Temple and Schur bounds for Fe₄ as a sulfide-bridged cubane

All 4 sites are Fe³⁺ (s = 5/2). H = Σ J Sᵢ·Sⱼ over 6 bonds (model values, cm⁻¹):
J = 450 on 1–4
J = 400 on 1–3, 2–3, 2–4
J = 200 on 3–4
J = 170 on 1–2
Bound E(S), the lowest energy of total spin S, and find the ground state's spin.

Bounds are rounded outwards (lower ones down, upper ones up), and the squared elements w and the terms of Schur's sum are rounded up. Errors and differences come from the printed numbers.

With S(…) summing spins, H is H₀ = 170 S₁·S₂ + 200 S₃·S₄ + 400 S(1,2)·S(3,4) plus V = 50 S₁·S₄. If S(1,2) and S(3,4) have spins a and b, H₀ has Kambe's levels ε = −115 a(a+1) − 100 b(b+1) + 200 S(S+1) − 3237.5. Also 50 S₁·S₄ ≥ −50×(5/2)×(5/2 + 1) = −437.5.

By Weyl, a sector's nth level is at least its nth ε − 437.5; ρ is this bound for n = 2. Its first Kambe state has ⟨H⟩ = η ≥ E, where each bond of V adds J × projection factors × the dot product of the groups it joins. V's squared elements w to other states follow from 6j symbols, and only nonzero ones are listed. Temple gives E ≥ η − Σw/(ρ − η) if η < ρ. The Schur complement gives E ≥ L if L < ρ and Σ w/(ε − 437.5 − L) ≤ η − L.

S = 0, 6 multiplets: (a, b) = (5, 5) at ε = −9687.5, (4, 4) at −7537.5, (3, 3) at −5817.5, (2, 2) at −4527.5, …
  η = −9687.5 + 50×(1/2)×(1/2)×(−30) = −10062.5, and ρ = −7975.
  To (4, 4) at −7537.5: w = 50²×275/144 < 4775
  Temple: E ≥ −10062.5 − 4775/2087.5 ≥ −10064.79.
  Schur: L = −10064.79 works, as 4775/2089.79 ≤ 2.285 ≤ 2.29.

S = 1, 15 multiplets: (a, b) = (5, 5) at ε = −9287.5, (5, 4) at −8287.5, (4, 5) at −8137.5, (4, 4) at −7137.5, …
  η = −9287.5 + 50×(1/2)×(1/2)×(−29) = −9650, and ρ = −8725.
  To (5, 4) at −8287.5: w = 50²×3/8 = 937.5
  To (4, 5) at −8137.5: w = 50²×3/8 = 937.5
  To (4, 4) at −7137.5: w = 50²×11/6 < 4584
  Temple: E ≥ −9650 − 6459/925 ≥ −9656.99.
  Schur: L = −9654.09 works, as 937.5/929.09 + 937.5/1079.09 + 4584/2079.09 ≤ 1.01 + 0.869 + 2.205 = 4.084 ≤ 4.09.

Diagonalization certifies −10064.60024 ≤ E(0) ≤ −10064.60023. Errors from that upper end, relative to η − E ≈ −10062.5 + 10064.60023 = 2.10023, with Schur and Ritz keeping the lowest Kambe states exactly:
  Weyl: ≥ −10125 (2876%)
  Temple: ≥ −10064.79 (9.0%)
  1 state: ≥ −10064.79 (9.0%), ≤ −10062.5 (100%)
  2 states: ≥ −10064.60051 (0.013%), ≤ −10064.5966 (0.17%)
Second-order perturbation theory, −10062.5 − 4775/2150 ≈ −10064.72, is too low by 5.7% of η − E.

For other spins Weyl gives E(2) ≥ −8925 from (5, 5), E(3) ≥ −7725 from (5, 5), E(4) ≥ −6125 from (5, 5), and no less for the rest. So S = 0 is lowest, by between −9654.09 + 10064.60023 = 410.51023 and −9650 + 10064.60024 = 414.60024 cm⁻¹.